Temple's inequality by Wick ordering in three dimensions

(a) A particle in three dimensions has H = −∇² + V with V = x⁴/2 + x²y² + x²z²/2 + z⁴ + 4y² + 4z² (ħ²/2m = 1). E₀ is its lowest energy. Enclose E₀ from the mean and variance of H in a Gaussian.
(b) As in (a), with V = x⁴/2 + x²y² + x²z²/2 + z⁴ + x² + 4y² + 4z².
(c) As in (a), with V = x⁴/2 + x²y² + x²z²/2 + z⁴ + 4x² + 4y² + 4z².

Bounds are rounded outwards (lower ones down, upper ones up), and energy variances are rounded up. Gaps and percentages come from the rounded numbers as printed.

(a) The ground state is unchanged by every reversal of coordinates that keeps V; let E₁ be the next such level. With V₀ = 9x²/4 + 4y² + 25z²/4,
  V − V₀ = (1/2)(x² + z²/2 − 9/4)² + (7/8)(z² − 9/14)² + x²y² − 81/28
V₀'s first such excited state is the one that grows as x² times its Gaussian, at 3/2 + 2 + 5/2 + 3 + 3 = 12, so E₁ ≥ 12 − 81/28 > 91/10 = ρ. If E₁ ≥ ρ, then (H − E₀)(H − ρ) ≥ 0, so a state of mean energy η < ρ and variance σ² gives Temple's bounds η − σ²/(ρ − η) ≤ E₀ ≤ η.

If a Gaussian φ² gives x the variance α, the Wick powers :x²: = x² − α, :x³: = x³ − 3αx and :x⁴: = x⁴ − 6αx² + 3α² are orthogonal, with ⟨(:xⁿ:)²⟩ = n!αⁿ. Mixed powers are their products. In them, the constant term of Hφ/φ is η and the rest gives σ².

Take φ = e^(−x²/2 − y² − z²), with variances (1/2, 1/4, 1/4). Then
  Hφ/φ = x⁴/2 + x²y² + x²z²/2 + z⁴ − x² + 5
    = (1/2):x⁴: + :x²y²: + (1/2):x²z²: + :z⁴: + (7/8):x²: + (1/2):y²: + (7/4):z²: + 21/4
  σ² = (1/2)²(3/2) + (1/16) + (1/2)²(1/16) + (3/32) + (7/8)²(1/2) + (1/2)²(1/8) + (7/4)²(1/8) ≤ 1.35
with 28% of that from :x²:. So η = 21/4 and E₀ ≥ 21/4 − 1.35/(91/10 − 21/4) = 1509/308 > 4.899.

Take φ = e^(−2x²/3 − y² − 7z²/6), with variances (3/8, 1/4, 3/14). Then
  Hφ/φ = x⁴/2 + x²y² + x²z²/2 + z⁴ − 16x²/9 − 13z²/9 + 17/3
    = (1/2):x⁴: + :x²y²: + (1/2):x²z²: + :z⁴: − (149/504):x²: + (3/8):y²: + (29/1008):z²: + 97337/18816
  σ² = (1/2)²(243/512) + (9/256) + (1/2)²(81/3136) + (243/4802) + (149/504)²(9/32) + (3/8)²(1/8) + (29/1008)²(9/98) ≤ 0.254
with 47% of that from :x⁴:. So η = 97337/18816 and E₀ ≥ 97337/18816 − 0.254/(91/10 − 97337/18816) > 5.108.

So 5.108 ≤ E₀ ≤ 5.174, a gap of 1.3% of the zero-point energy. Numerically (uncertified) E₀ ≈ 5.1504. On the same scale the lower bounds 4.899 and 5.108 miss it by 4.9% and 0.82%, and the upper bounds 5.250 and 5.174 by 1.9% and 0.46%.

(b) With V₀ = 9x²/4 + 4y² + 4z²,
  V − V₀ = (1/2)(x² + z²/2 − 5/4)² + (7/8)(z² + 5/14)² + x²y² − 25/28
V₀'s first such excited state is the one that grows as x² times its Gaussian, at 3/2 + 2 + 2 + 3 + 3 = 23/2, so E₁ ≥ 23/2 − 25/28 > 53/5 = ρ.

Take φ = e^(−3x²/4 − y² − 5z²/4), with variances (1/3, 1/4, 1/5). Then
  Hφ/φ = x⁴/2 + x²y² + x²z²/2 + z⁴ − 5x²/4 − 9z²/4 + 6
    = (1/2):x⁴: + :x²y²: + (1/2):x²z²: + :z⁴: + (1/10):x²: + (1/3):y²: − (53/60):z²: + 1661/300
  σ² = (1/2)²(8/27) + (1/36) + (1/2)²(4/225) + (24/625) + (1/10)²(2/9) + (1/3)²(1/8) + (53/60)²(2/25) ≤ 0.224
with 33% of that from :x⁴:. So η = 1661/300 and E₀ ≥ 1661/300 − 0.224/(53/5 − 1661/300) > 5.492.

Take φ = e^(−3x²/4 − 13y²/12 − 7z²/6), with variances (1/3, 3/13, 3/14). Then
  Hφ/φ = x⁴/2 + x²y² + x²z²/2 + z⁴ − 5x²/4 − 25y²/36 − 13z²/9 + 6
    = (1/2):x⁴: + :x²y²: + (1/2):x²z²: + :z⁴: + (8/91):x²: − (13/36):y²: + (1/126):z²: + 271/49
  σ² = (1/2)²(8/27) + (4/169) + (1/2)²(1/49) + (243/4802) + (8/91)²(2/9) + (13/36)²(18/169) + (1/126)²(9/98) ≤ 0.17
with 44% of that from :x⁴:. So η = 271/49 and E₀ ≥ 271/49 − 0.17/(53/5 − 271/49) > 5.497.

So 5.497 ≤ E₀ ≤ 5.531, a gap of 0.62% of the zero-point energy. Numerically (uncertified) E₀ ≈ 5.5199. On the same scale the lower bounds 5.492 and 5.497 miss it by 0.51% and 0.41%, and the upper bounds 5.537 and 5.531 by 0.31% and 0.20%.

(c) With V₀ = 4x² + 4y² + 4z²,
  V − V₀ = (1/2)(x² + z²/2)² + 7z⁴/8 + x²y²
V₀'s first such excited state is the one that grows as x² times its Gaussian, at 2 + 2 + 2 + 4 + 4 = 14, so E₁ ≥ 14 = ρ.

Take φ = e^(−5x²/4 − y² − 5z²/4), with variances (1/5, 1/4, 1/5). Then
  Hφ/φ = x⁴/2 + x²y² + x²z²/2 + z⁴ − 9x²/4 − 9z²/4 + 7
    = (1/2):x⁴: + :x²y²: + (1/2):x²z²: + :z⁴: − (13/10):x²: + (1/5):y²: − (19/20):z²: + 127/20
  σ² = (1/2)²(24/625) + (1/100) + (1/2)²(4/625) + (24/625) + (13/10)²(2/25) + (1/5)²(1/8) + (19/20)²(2/25) ≤ 0.272
with 50% of that from :x²:. So η = 127/20 and E₀ ≥ 127/20 − 0.272/(14 − 127/20) = 5683/900 > 6.3144.

Take φ = e^(−9x²/8 − y² − 7z²/6), with variances (2/9, 1/4, 3/14). Then
  Hφ/φ = x⁴/2 + x²y² + x²z²/2 + z⁴ − 17x²/16 − 13z²/9 + 79/12
    = (1/2):x⁴: + :x²y²: + (1/2):x²z²: + :z⁴: − (13/336):x²: + (2/9):y²: − (1/21):z²: + 66985/10584
  σ² = (1/2)²(128/2187) + (1/81) + (1/2)²(4/441) + (243/4802) + (13/336)²(8/81) + (2/9)²(1/8) + (1/21)²(9/98) ≤ 0.0864
with 59% of that from :z⁴:. So η = 66985/10584 and E₀ ≥ 66985/10584 − 0.0864/(14 − 66985/10584) > 6.3176.

So 6.3176 ≤ E₀ ≤ 6.3289, a gap of 0.18% of the zero-point energy. Numerically (uncertified) E₀ ≈ 6.32418. On the same scale the lower bounds 6.3144 and 6.3176 miss it by 0.15% and 0.10%, and the upper bounds 6.3500 and 6.3289 by 0.41% and 0.075%.